Weighted cluster bounds for the t–J model on a chain with triangles, four-rings and four sites per cell at n = 1/4

Spin-½ electrons move on an infinite one-dimensional lattice with sites A, B, C and D in each cell, and the operators c are projected so that no site is doubly occupied. Each cell's bonds, with the far end's cell offset in brackets, are of five types:
  α: A–B, A–D
  β: B–C, C–D
  γ: B–D
  δ: C–C(1)
  ζ: D–B(1)
Coordination numbers are 2 for A, and 4 for B, C and D.

  H = Σ_bonds [−t T_ij + J(S_i·S_j − (1/4) n_i n_j)],

with T_ij = Σ_σ (c†_iσ c_jσ + h.c.), n_i = n_i↑ + n_i↓ and S_i the spin at i. Here t = 1 and J = 1. There are n = 1/4 electrons per site, or 1 per cell, and e is the ground-state energy per site. How well do clusters of 2 to 10 sites bound e from below?

Bounds are rounded outwards (lower ones down, upper ones up), and levels are rounded down unless marked “about”; a tiny safety margin can shift even round values. Unless stated otherwise, gaps and percentages come from the printed numbers.

Single bonds. Sharing each site's terms equally among its bonds writes H − μ Σ n_i, with μ = −4, as a sum of two-site operators h.
  α, 2 per cell (1 = A, 2 = B): h = −T_12 + S_1·S_2 − 0.25 n_1 n_2 + 2 n_1 + n_2. With N = 0 to 2 electrons the lowest levels are 0, 1.5 − 0.5√5 ≥ 0.3819 and 2.
  β, 2 per cell (1 = B, 2 = C): h = −T_12 + S_1·S_2 − 0.25 n_1 n_2 + (n_1 + n_2). The levels are 0, 0 and 1.
  γ, 1 per cell (1 = B, 2 = D): the same h as β.
  δ, 1 per cell (1 = C, 2 = C): the same h as β.
  ζ, 1 per cell (1 = D, 2 = B): the same h as β.
A cell has ⟨Σ n_i⟩ = 1, so e ≥ [2 × (0) + 2 × (0) + 0 + 0 + 0 − 4]/4 = −1.0000.

Upper bounds come from trial states. Uncorrelated sites, filled at random, have energy −7/256. A Fermi sea with one fixed spin direction on each site (a net spin of 0.12 per site) gives e ≤ −0.6810. Matrix-product states of bond dimension 16, 40 and 100 give e ≤ −0.7698, −0.7725 and −0.7729. A gap is the distance from a lower bound to −0.7729, relative to the energy −7/256 + 0.7729 ≈ 0.7456 gained over the uncorrelated sites.

Anderson's clusters. Averaging a ground state over the lattice's symmetries keeps its energy and gives equivalent terms equal means. The equivalent sites are B ~ D. So if a cluster operator h has the same total coefficient, for each type of term, as one cell of H − μ Σ n_i, then 4e − μ = ⟨h⟩, which is at least the lowest level λ of h over all sectors of particle number and Sᶻ. Each bound has its own best μ, and a cluster's means refer to a mixture of the lowest states of h with the right density. Several clusters (I, II, …) may share h, and then their λ add. In equal sharing, each of them counts once for every symmetric copy that it has per cell. The table gives the lower bound on e when each total is shared equally, and when the shares are optimized. Sites are named by position, so B1 is site B of cell 1.
row | sites | shape | bonds | largest sector | equal weights | optimized | gap | seconds
(a) | A0 B0 D0; C0 D0 B1; C0 D0 C1 | triangle; path; path | 2α 1γ; 1β 1ζ; 1β 1δ | 6 | −1.0353 | −0.9272 | 21% | <0.1
(b) | A0 B0 C0 D0; C0 D0 B1 C1 | two triangles; 4-ring | 2α 2β 1γ; 2β 1δ 1ζ | 12 | −0.9255 | −0.8924 | 16% | <0.1
(c) | A0 B0 C0 D0 B1; A0 B0 C0 D0 C1 | two triangles, one dangling site; two triangles, one dangling site | 2α 2β 1γ 1ζ; 2α 2β 1γ 1δ | 30 | −0.9088 | −0.8688 | 13% | 0.2
(d) | A0 B0 C0 D0 B1 C1 | two triangles, 4-ring | 2α 3β 1γ 1δ 1ζ | 90 | −0.8785 | −0.8556 | 11% | 0.1
(e) | A0 B0 C0 D0 B1 C1 D1 | three triangles, 4-ring | 2α 4β 2γ 1δ 1ζ | 210 | −0.8859 | −0.8543 | 11% | 0.2
(f) | C0 D0 A1 B1 C1 D1 B2 | two triangles, 4-ring, one dangling site | 2α 3β 1γ 1δ 2ζ | 210 | −0.9529 | −0.8542 | 11% | 0.3
(g) | A0 B0 C0 D0 A1 B1 C1 D1 | four triangles, 4-ring | 4α 4β 2γ 1δ 1ζ | 560 | −0.8752 | −0.8540 | 11% | 0.4
(h) | A0 B0 C0 D0 A1 B1 C1 D1 B2 | four triangles, 4-ring, one dangling site | 4α 4β 2γ 1δ 2ζ | 1680 | −0.8633 | −0.8267 | 7.2% | 2
(i) | A0 B0 C0 D0 A1 B1 C1 D1 B2 C2 | four triangles, two 4-rings | 4α 5β 2γ 2δ 2ζ | 4200 | −0.8300 | −0.8031 | 4.1% | 17
With equal weights (e) and (f) each lose to some smaller cluster. Optimized, (h) with 9 sites beats every equal-weight row.

Number the sites as listed, from 1. Row (a) has bonds α 12 13, γ 23 in I, β 12, ζ 23 in II and β 12, δ 13 in III. Its optimized weights, at μ = −3.66, round to
  h on I = −2(T_12 + T_13)/2 − T_23 + 2(S_1·S_2 + S_1·S_3)/2 + S_2·S_3 − 0.5(n_1 n_2 + n_1 n_3)/2 − 0.25 n_2 n_3 + 3.66 n_1 + 3.09(n_2 + n_3)/2.
  h on II = −0.85 T_12 − T_23 + S_1·S_2 + S_2·S_3 − 0.25 n_1 n_2 − 0.25 n_2 n_3 + 1.97 n_2 + n_3 + 0.75 n_1.
  h on III = −1.15 T_12 − T_13 + S_1·S_2 + S_1·S_3 − 0.25 n_1 n_2 − 0.25 n_1 n_3 + 1.26 n_2 + 1.96 n_1 + 0.95 n_3.
With 0, 1, 2, … electrons the lowest levels are about 0.000, −0.001, 1.13, 5.25 on I; 0.000, 0.002, 0.47, 2.22 on II; 0.000, −0.050, 0.59, 2.67 on III. The proved minima give e ≥ [−0.0013 − 0.0001 − 0.0499 − 3.66]/4 ≥ −0.9279. A separate certificate, not shown, has less rounded coefficients, and its own minima over all particle numbers give −0.9272.

Row (b) has bonds α 12 14, β 23 34, γ 24 in I and β 12 34, δ 14, ζ 23 in II. Its optimized weights, at μ = −2.8, round to
  h on I = −2(T_12 + T_14)/2 − 1.47(T_23 + T_34)/2 − T_24 + 2(S_1·S_2 + S_1·S_4)/2 + 2.55(S_2·S_3 + S_3·S_4)/2 + S_2·S_4 − 0.5(n_1 n_2 + n_1 n_4)/2 − 2.31(n_2 n_3 + n_3 n_4)/2 − 0.25 n_2 n_4 + 2.8 n_1 + 4.68(n_2 + n_4)/2 + 1.73 n_3.
  h on II = −0.53(T_12 + T_34)/2 − T_14 − T_23 − 0.55(S_1·S_2 + S_3·S_4)/2 + S_1·S_4 + S_2·S_3 + 1.81(n_1 n_2 + n_3 n_4)/2 − 0.25 n_1 n_4 − 0.25 n_2 n_3 + 0.92(n_2 + n_3)/2 + 1.07(n_1 + n_4)/2.
The levels are about 0.000, 0.001, 0.001, 1.84, 4.12 on I; 0.00, −0.770, −0.768, 0.23, 1.78 on II. The proved minima give e ≥ [−0.0001 − 0.7702 − 2.8]/4 ≥ −0.8926. A separate certificate with less rounded coefficients gives −0.8924.

Row (g) has bonds α 12 14 56 58, β 23 34 67 78, γ 24 68, δ 37, ζ 46. In its certificate, at μ = −2.06, h is the sum over rows of the coefficient times the average of the operators.
operators | equal share | mean at equal shares (uncertified) | optimized coefficient, rounded
T_ij on α bonds, total −2:
  T_12, T_58 | 1/2 | 0.26 | 0.05
  T_14, T_56 | 1/2 | 0.35 | −2.05
T_ij on β bonds, total −2:
  T_23, T_78 | 1/2 | 0.44 | −0.18
  T_34, T_67 | 1/2 | 0.53 | −1.82
S_i·S_j on α bonds, total 2:
  S_1·S_2, S_5·S_8 | 1/2 | −0.004 | 0.21
  S_1·S_4, S_5·S_6 | 1/2 | −0.01 | 1.79
n_i n_j on α bonds, total −0.5:
  n_1 n_2, n_5 n_8 | 1/2 | 0.01 | 0.79
  n_1 n_4, n_5 n_6 | 1/2 | 0.01 | −1.29
S_i·S_j on β bonds, total 2:
  S_2·S_3, S_7·S_8 | 1/2 | −0.02 | 0.52
  S_3·S_4, S_6·S_7 | 1/2 | −0.06 | 1.48
n_i n_j on β bonds, total −0.5:
  n_2 n_3, n_7 n_8 | 1/2 | 0.03 | 0.44
  n_3 n_4, n_6 n_7 | 1/2 | 0.08 | −0.94
n_i on B and D, total 4.12:
  n_2, n_8 | 1/2 | 0.19 | −0.08
  n_4, n_6 | 1/2 | 0.38 | 4.2
The terms that leave no choice add −(T_24 + T_68)/2 − T_37 − T_46 + (S_2·S_4 + S_6·S_8)/2 − 0.25(n_2 n_4 + n_6 n_8)/2 + S_3·S_7 − 0.25 n_3 n_7 + S_4·S_6 − 0.25 n_4 n_6 + 2.06(n_1 + n_5)/2 + 2.06(n_3 + n_7)/2.
The levels are about 0.00, −0.84, −1.356, −1.344, −1.00, −0.17, 0.84, 2.36, 4.01. The proved minimum gives e ≥ [−1.3558 − 2.06]/4 ≥ −0.8540. Equal weights let ⟨n_4⟩ exceed ⟨n_2⟩ by 0.19, and the optimum brings both to about 0.28.

Reweighting (g) gains 0.0212, or 21% of its gap at equal weights. By the unrounded bounds of separate runs, reweighting only n_i gives 93% of that gain, only n_i n_j gives 62%, only S_i·S_j gives 62% and only T_ij gives 53%. Reweighting all but n_i gives 98%, all but n_i n_j gives over 99%, all but S_i·S_j gives over 99% and all but T_ij gives 98%.

The gap 0.0811 of (g) splits among the terms of H by the difference of their uncertified means:
term | coefficient per site | mean in the bound | in the best trial state | part of the gap
T_ij on α bonds | −0.5 | 0.3228 | 0.3593 | −0.0183
T_ij on β bonds | −0.5 | 0.4984 | 0.4773 | 0.0106
T_ij on δ bonds | −0.25 | 0.5611 | 0.3306 | 0.0576
T_ij on ζ bonds | −0.25 | 0.4673 | 0.3797 | 0.0219
S_i·S_j on β bonds | 0.5 | −0.0394 | −0.0296 | 0.0049
S_i·S_j on δ bonds | 0.25 | −0.0343 | −0.0163 | 0.0045
S_i·S_j on ζ bonds | 0.25 | −0.0345 | −0.0284 | 0.0015
Eight smaller terms, not listed, make up −0.0018. These approximate parts add up to 0.0809.

Result: −0.8031 ≤ e ≤ −0.7729, a gap of 4.1%. The lower bound comes from row (i), by a separate certificate that is not shown. The best mean-field energy found, −0.6810, is too high by 0.0919 to 0.1221.